Charge transfer with four strictly correlated electrons on 10 sites of a triangular lattice

A finite lattice model has four electrons, at most one per site. Along two unit vectors at 60°, the sites are A (1,0), B (0,1), C (1,1), D (6,0), E (5,1), F (6,1), G (3,2), H (4,2), J (5,2), K (4,3):

   A         D
  B C       E F
         G H J
            K

The gate-screened pair energy 200(1/r − 1/√(r² + 4)) is rounded to w = 111, 40, 29, 15, 8, 7, 5, 4, 4, 3, 3, 2, 2, 2 at squared distances r² = 1, 3, 4, 7, 12, 13, 16, 19, 21, 25, 27, 28, 31, 36. For 0 ≤ x ≤ 0.6 the mean occupations are ρ = A x, B x, C 0.2, D 0.4, E 0.4, F 0.6, G 0.4, H 0.6 − x, J 0.6, K 0.8 − x. A plan is a mixture of configurations (lists of occupied sites) with these means, and V(x) is the least mean repulsion of any plan.

The pair energies are
    B   C D   E   F  G   H   J   K
A 111 111 3   4   2  8   4   2   3
B     111 2   3   2  7   4   2   2
C         4   5   3 15   7   4   4
D           111 111 15  29  40  15
E               111 40 111 111  40
F                   15  40 111  29
G                      111  29  40
H                          111 111
J                              111

Lower bounds. For a potential u on the sites, let c be the least of repulsion minus summed u over the 210 configurations. Averaging over a plan gives V(x) ≥ c + Σ u_i ρ_i(x), a line of slope u_A + u_B − u_H − u_K. Each u below is optimal at the stated x, and a configuration that attains c is in brackets.
1. At x = 0, u = (1, 0, 7, 161, 268, 242, 90, 257, 324, 229) has c = 189 − 743 = −554 (ADHJ) and Σuρ = 886 − 485x, so V ≥ 332 − 485x.
2. At x = 0.6, u = (65, 63, 66, 89, 162, 159, 0, 92, 159, 19) has c = 160 − 376 = −216 (ABDJ) and Σuρ = 374.8 + 17x, so V ≥ 158.8 + 17x.
3. Lines 1 and 2 cross at x ≈ 0.35, where u = (1, 0, 5, 83, 180, 154, 88, 181, 226, 155) has c = 189 − 491 = −302 (ADHJ) and Σuρ = 602 − 335x, so V ≥ 300 − 335x.
4. Lines 1 and 3 cross at x ≈ 0.21, where u = (1, 0, 5, 83, 190, 164, 88, 191, 246, 165) has c = 189 − 521 = −332 (ADHJ) and Σuρ = 638 − 355x, so V ≥ 306 − 355x.
5. Lines 2 and 3 cross at x ≈ 0.40, where u = (63, 61, 66, 87, 161, 157, 0, 92, 158, 19) has c = 236 − 447 = −211 (ACEF) and Σuρ = 371.8 + 13x, so V ≥ 160.8 + 13x.

Upper bounds. At both ends, and wherever the highest line changes, a plan attains it:
x = 0: 0.4 DHJK + 0.4 EFGK + 0.2 CFHJ costs 0.4·417 + 0.4·275 + 0.2·276 = 332.
Lines 1 and 4, x = 26/130 = 0.2: 0.2 AFHJ + 0.2 BDHJ + 0.2 CEFK + 0.2 DGJK + 0.2 EFGK costs 0.2·270 + 0.2·188 + 0.2·192 + 0.2·250 + 0.2·275 = 235.
Lines 4 and 3, x = 6/20 = 0.3: 0.3 ADHJ + 0.2 BFGJ + 0.2 CEFK + 0.1 BEFK + 0.1 DGJK + 0.1 EFGK costs 0.3·189 + 0.2·166 + 0.2·192 + 0.1·187 + 0.1·250 + 0.1·275 = 199.5.
Lines 3 and 5, x = 139.2/348 = 0.4: 0.2 ADHJ + 0.2 AFGJ + 0.2 BDGJ + 0.2 BEFK + 0.2 CEFK costs 0.2·189 + 0.2·167 + 0.2·95 + 0.2·187 + 0.2·192 = 166.
Lines 5 and 2, x = 2/4 = 0.5: 0.3 BDGJ + 0.2 BEFK + 0.1 ACEF + 0.1 ACFJ + 0.1 ADHJ + 0.1 AEFK + 0.1 AFGJ costs 0.3·95 + 0.2·187 + 0.1·236 + 0.1·233 + 0.1·189 + 0.1·189 + 0.1·167 = 167.3.
x = 0.6: 0.4 BDGJ + 0.2 ABFJ + 0.2 ACEF + 0.2 AEFK costs 0.4·95 + 0.2·230 + 0.2·236 + 0.2·189 = 169.
Mixing neighbouring plans attains it in between, so V is exact throughout. Its greatest sag below its end-to-end chord is 57.33, and relative to that the largest gap was 34% with 2 lines, 3.0% with 3 and 0.69% with 4.

At a kink two potentials are optimal, so their difference stops a combination of counts n from fluctuating:
x | slope | in every optimal plan
0.2 | −485 → −355 | 39n(AB) + 38n(CG) + 7n(K) + 6n(H) = 45, and also n(HK) = 1
0.3 | −355 → −335 | 2n(J) + n(EFHK) = 3
0.4 | −335 → 13 | n(A) − 57n(D) − 58n(F) − 80n(E) − 129n(J) − 149n(G) − 150n(H) − 197n(K) = −335, and also n(JK) = 1
0.5 | 13 → 17 | 2n(ABDF) + n(EJ) = 5
For any bias b between −335 and 13, V(x) − bx is least at x = 0.4.